Lehmann's bounds on four ¹A′ levels of LiH₂³⁺ (isosceles triangle with apex angle 90°, R = 0.8 bohr)

Two electrons move in the continuum around fixed nuclei: Li and H(2) are each a distance R from H(1), at an angle of 90°, where R = 0.8. In atomic units Ĥ = h₁ + h₂ + 1/r₁₂, with h = −∇²/2 − 3/r_Li − 1/r_H(1) − 1/r_H(2). Energies omit the nuclear repulsion, 1/0.8 + 3/0.8 + 3/1.1314 ≈ 7.652. The point group is Cs, with Li at (0.36, 0, 0), H(1) at (−0.36, −0.36, 0) and H(2) at (−0.72, 0.36, 0). In the sector ¹A′ (totally symmetric), the levels are E₀ ≤ E₁ ≤ …, with each multiplet counted once. Enclose the lowest few together.

Energy bounds are rounded outwards (lower ones and ρ down, upper ones up), and certified gaps are rounded up. Heights above E₀ and their percentages come from the printed bounds.

The states of h below −0.61 are counted by the eigenvalues above 1 of its Birman–Schwinger kernel. Expanding that in 1950 Sturmians, with a bound on the rest, shows that eigenvalue number 31 is at most 0.933, so there are only 30: 20×a′ + 10×a″. Gaussian orbitals |i⟩ approximate those, and 8×a′ + 4×a″ more allow for correlation. Bounds on their residuals prove h ≥ Σ eᵢ|i⟩⟨i| − 0.61(1 − P), where P projects on all 42. These are the main ones used below, with their radius about the centre of charge, their mean inverse distance from each kind of centre (which shows where they sit) and their e:

orbital | √⟨r²⟩ | ⟨1/r_Li⟩ | ⟨1/r_H(1)⟩ | ⟨1/r_H(2)⟩ | e
1a′ | 0.625 | 2.95 | 1.39 | 0.97 | −6.714
2a′ | 1.06 | 1.23 | 1.43 | 1.48 | −3.503
3a′ | 1.28 | 0.97 | 1.05 | 0.92 | −2.728
4a′ | 1.8 | 0.88 | 0.66 | 0.55 | −2.197
5a′ | 2.2 | 0.63 | 0.64 | 0.69 | −1.512
6a′ | 2.4 | 0.56 | 0.58 | 0.61 | −1.451
7a′ | 2.3 | 0.56 | 0.57 | 0.56 | −1.421

Without repulsion a configuration has its bare energy, the sum of its e. A state with an electron outside P is only known to lie above −6.714 − 0.61 = −7.324, a ceiling on every bound from these orbitals. Bazley's projection restores part of the repulsion: by Cauchy–Schwarz, 1/r₁₂ is at least the operator that is (Q r₁₂ Q)⁻¹ on a set Q of configurations and 0 elsewhere, so that replacement lowers every level.

Alone in Q, a configuration is lifted by 1/⟨r₁₂⟩, which is less than its true ⟨1/r₁₂⟩, while the others stay at their bare energies. The lowest few are:

sector | configuration | bare | ⟨r₁₂⟩ | bare + 1/⟨r₁₂⟩ | ⟨1/r₁₂⟩
¹A′ | (1a′)² | −6.714 − 6.714 = −13.428 | 0.7276 | −12.05 | 1.86
¹A′ | 1a′ 2a′ | −6.714 − 3.503 = −10.217 | 1.112 | −9.32 | 1.25
¹A′ | 1a′ 3a′ | −6.714 − 2.728 = −9.442 | 1.250 | −8.64 | 1.04
¹A′ | 1a′ 4a′ | −6.714 − 2.197 = −8.911 | 1.669 | −8.31 | 0.838
¹A′ | 1a′ 5a′ | −6.714 − 1.512 = −8.226 | 2.187 | −7.77 | 0.625
¹A′ | 1a′ 6a′ | −6.714 − 1.451 = −8.165 | 2.304 | −7.73 | 0.556
¹A′ | 1a′ 7a′ | −6.714 − 1.421 = −8.135 | 2.200 | −7.68 | 0.563

That projection supplies a ρ ≤ Eₙ. Take the lowest n Ritz functions ψ of K correlated Gaussians, with upper bounds λ and residuals r = (Ĥ − λ)ψ. If their matrix of (Ĥ − x)(Ĥ − ρ) has k negative eigenvalues, then at least k levels lie between x and ρ, so Eₙ₋ₖ > x. That is Lehmann's bound. Even with half its kinetic energy, h is certified to stay above −11.5. So with T the electrons' kinetic energy and any s > 0, Ĥ + c ≥ (T + s)/2 for c = 23 + s/2. Dividing the product by Ĥ + c gives a weighted bound, in which (ρ + c)μ takes the place of ‖r‖² when x is near λ, for a certified μ ≥ 2⟨r|(T + s)⁻¹|r⟩. For comparison, "one by one" estimates the gap from applying that to single functions from the top down, each taking as its ρ the better of the result for the level above and Bazley's bound on it.

¹A′ has 28·29/2 (a′⊗a′) + 14·15/2 (a″⊗a″) = 511 configurations. With Q made from the lowest orbitals:

orbitals | size of Q | E₀ ≥ | E₁ ≥ | E₂ ≥ | E₃ ≥ | E₄ ≥
1 | 1 | −12.054 | −10.217 | −9.442 | −8.911 | −8.226
2 | 3 | −12.020 | −9.442 | −9.279 | −8.911 | −8.226
3 | 6 | −12.015 | −9.277 | −8.911 | −8.639 | −8.226
4 | 7 | −12.011 | −9.277 | −8.911 | −8.639 | −8.226
6 | 16 | −11.978 | −9.253 | −8.638 | −8.279 | −8.165
9 | 31 | −11.974 | −9.239 | −8.632 | −8.275 | −8.038
13 | 55 | −11.971 | −9.238 | −8.607 | −8.274 | −7.803
30 | 265 | −11.957 | −9.226 | −8.597 | −8.248 | −7.752
36 | 378 | −11.929 | −9.174 | −8.567 | −8.243 | −7.726
42 | 511 | −11.815 | −9.127 | −8.532 | −8.192 | −7.711

Take n = 4, ρ = −7.711, s = 5 and c = 25.5. In brackets is each Ritz value's gap to its weighted lower bound, with both rounded outwards:

K | λ₀ | λ₁ | λ₂ | λ₃ | seconds
8 | −11.454 (7.185) | −8.749 (7.330) | −8.198 (5.935) | −7.953 (5.365) | 0.1
16 | −11.634 (1.289) | −8.960 (3.208) | −8.384 (3.666) | −8.083 (3.118) | 0.3
32 | −11.689 (0.161) | −9.034 (1.046) | −8.462 (1.299) | −8.142 (1.548) | 0.7
64 | −11.701 (0.034) | −9.057 (0.171) | −8.494 (0.329) | −8.159 (0.354) | 1.9
128 | −11.7043 (0.0062) | −9.062 (0.034) | −8.500 (0.067) | −8.163 (0.077) | 6.3
256 | −11.7048 (0.0011) | −9.0635 (0.0051) | −8.501 (0.013) | −8.164 (0.012) | 27

At K = 256, the certified gaps compare with the estimates from the matrix's diagonal alone:

level | ‖r‖²/(ρ − λ) | unweighted gap | μ(ρ + c)/(ρ − λ) | weighted gap | one by one
E₀ | 2.50/3.9938 ≈ 0.63 | 0.84 | 0.000235·17.789/3.9938 ≈ 0.0010 | 0.0011 | 0.0015
E₁ | 1.97/1.3525 ≈ 1.5 | 2.6 | 0.000384·17.789/1.3525 ≈ 0.0051 | 0.0051 | 0.012
E₂ | 1.68/0.790 ≈ 2.1 | 2.2 | 0.000514·17.789/0.790 ≈ 0.012 | 0.013 | 0.027
E₃ | 1.65/0.453 ≈ 3.6 | 2.4 | 0.000273·17.789/0.453 ≈ 0.011 | 0.012 | 0.011

level | leading configurations (uncertified) | best enclosure | height above E₀
E₀ | (1a′)² 97% | [−11.7059, −11.7048] | —
E₁ | 1a′ 2a′ 93% | [−9.0686, −9.0635] | [2.6362, 2.6424] (±0.12%)
E₂ | 1a′ 3a′ 93% | [−8.514, −8.501] | [3.1908, 3.2049] (±0.22%)
E₃ | 1a′ 4a′ 91%, 1a′ 10a′ 6% | [−8.176, −8.164] | [3.5288, 3.5419] (±0.19%)